Boundary terms in a cluster bound for the infinite-U Hubbard model on the zigzag ladder at n = 1/4

Spin-½ electrons move on an infinite one-dimensional lattice, and the operators c are projected so that no site is doubly occupied. The bonds are of two types:
  α (first neighbours): j–(j+1), with t = −1
  β (second neighbours): j–(j+2), with t = 0.5
Each site has four bonds.

  H = −Σ_bonds t T_ij,

with T_ij = Σ_σ (c†_iσ c_jσ + h.c.) and n_i = n_i↑ + n_i↓. There are n = 1/4 electrons per site, and e is the ground-state energy per site.

Take 8 consecutive sites, numbered 1 to 8. Which equalities between the means of equivalent operators raise its lower bound on e most, starting from equal weights?

Bounds are rounded outwards (lower ones down, upper ones up). Gaps and percentages come from the printed numbers.

Averaging a ground state over the lattice's symmetries keeps its energy and gives equivalent terms equal means. So if a cluster operator h has the same total coefficient, for each type of term, as one cell of H − μ Σ n_i, then e − 0.25μ = ⟨h⟩, which is at least the lowest level λ of h over all sectors of particle number and Sᶻ. Each bound has its own best μ, and a cluster's means refer to a mixture of the lowest states of h with the right density. The cluster has the bonds α 12 23 34 45 56 67 78, β 13 24 35 46 57 68. Equal weights give
  h = (1/7)(T_12 + T_23 + T_34 + T_45 + T_56 + T_67 + T_78) − (1/12)(T_13 + T_24 + T_35 + T_46 + T_57 + T_68) − μ[0.125(n_1 + n_2 + n_3 + n_4 + n_5 + n_6 + n_7 + n_8)],
and e ≥ −0.6932 at μ ≈ −2.33. The largest sector has 560 states. Some of the means that should agree are (uncertified)
  T_12 −0.383, T_23 −0.555, T_34 −0.516, T_45 −0.444;
  T_13 0.406, T_24 0.467, T_35 0.412;
  n_1 0.141, n_2 0.266, n_3 0.317, n_4 0.275.

Upper bounds come from trial states. Uncorrelated sites, filled at random, have energy 0. A Fermi sea with one fixed spin direction on each site (a net spin of 0.12 per site) gives e ≤ −0.6093. Matrix-product states of bond dimension 16, 40 and 100 give e ≤ −0.6298, −0.6310 and −0.6312. A gap is the distance from a lower bound to −0.6312, relative to the energy 0.6312 gained over the uncorrelated sites.

If operators F and G are equivalent in the lattice, a multiple of F − G may be added to h, and the best one forces ⟨F⟩ = ⟨G⟩. Below, operators are averaged over the permutations generated by (1 8)(2 7)(3 6)(4 5). For the five types of operator whose means disagree most, among simple ones on up to three orbitals, imposing just the most violated relation gives
  n_3 − n_1, with mean 0.176: e ≥ −0.6784;
  T_12 − T_23, with mean 0.172: e ≥ −0.6816;
  n_1 T_34 − n_3 T_56, with mean 0.127: e ≥ −0.6738;
  n_1 T_45 − n_3 T_67, with mean 0.117: e ≥ −0.6804;
  n_3 T_57 − n_1 T_35, with mean 0.105: e ≥ −0.6750.
Each step below makes such trials and keeps the best, reoptimizing all coefficients.
step | F | G | ⟨F⟩, ⟨G⟩ before | both after | lower bound | its rise as a share of the starting gap
1 | n_1 T_34 | n_3 T_56 | −0.023, −0.150 | −0.069 | −0.6738 | 31%
2 | n_1 T_25 | n_3 T_47 | −0.031, −0.085 | −0.057 | −0.6668 | 11%
3 | T_24 | T_13 | 0.453, 0.386 | 0.418 | −0.6653 | 2.4%
4 | n_4 T_57 | n_3 T_46 | 0.065, 0.052 | 0.057 | −0.6647 | 1.0%
5 | T_34 | T_12 | −0.449, −0.469 | −0.458 | −0.6646 | 0.2%
6 | T_35 | T_24 | 0.420, 0.414 | 0.416 | −0.6645 | 0.2%
7 | T_23 | T_45 | −0.453, −0.459 | −0.455 | −0.6645 | 0%
8 | T_27 | T_16 | −0.374, −0.377 | −0.377 | −0.6645 | 0%

At step 2 the largest mismatch, 0.071 between n_2 and n_1, would have gained 0.0027, against 0.0070 for the one kept. Steps 1, 2, 4 and 8 bring in operators that h did not contain. Rounded to three decimals, the final certificate, at μ = −2.085, adds to h
  0.29(n_1 T_34 − n_3 T_56) + 0.258(n_1 T_25 − n_3 T_47) + 0.045(T_24 − T_13) + 0.094(n_4 T_57 − n_3 T_46) + 0.037(T_34 − T_12) + 0.032(T_35 − T_24) + 0.003(T_23 − T_45) + 0.007(T_27 − T_16).
With 0, 1, 2, … electrons the lowest levels are about 0.00, −0.142, −0.143, −0.09, 0.08, 0.43, 0.86, 1.46, 2.08. The proved minimum gives e ≥ −0.1432 − 2.085 × 0.25 ≥ −0.6645.

Optimizing the weights of H's terms imposes 8 relations and gives −0.6645. Whole families, with S_i the spin at i and S_ij = ½ c†_i σ c_j + h.c. (σ being the Pauli matrices), add to that:
family | more relations | lower bound | share of that gap closed
+ T_ij | 4 | −0.6644 | 0.3%
+ n_i n_j | 9 | −0.6644 | 0.3%
+ S_i·S_j | 9 | −0.6644 | 0.3%
+ n_k T_ij | 51 | −0.6644 | 0.3%
+ S_k·S_ij | 51 | −0.6644 | 0.3%
+ the families on up to two orbitals together | 22 | −0.6644 | 0.3%
The single families' largest mismatches at the optimized weights are T_16 −0.371 against T_27 −0.378; n_1 n_6 0.050 against n_2 n_7 0.047; S_2·S_7 −0.035 against S_1·S_6 −0.038; n_2 T_67 −0.101 against n_1 T_56 −0.105; S_1·S_56 0.079 against S_2·S_67 0.076.
The families n_k n_i n_j and n_k S_i·S_j, with 67 relations in all, gain next to nothing alone and have no row. The last row took 0.2 s from a warm start, and the eight chosen relations reach 99.7% of its gain over their starting point.

The gap 0.0332 of the best bound splits among the terms of H by the difference of their uncertified means:
term | coefficient per site | mean in the bound | in the best trial state | part of the gap
T_ij on α bonds | 1 | −0.4565 | −0.4449 | 0.0116
T_ij on β bonds | −0.5 | 0.4157 | 0.3725 | 0.0216

Result: −0.6644 ≤ e ≤ −0.6312, a gap of 5.3%. The lower bound comes from adding the family T_ij, by a separate certificate that is not shown. The best mean-field energy found, −0.6093, is too high by 0.0219 to 0.0551.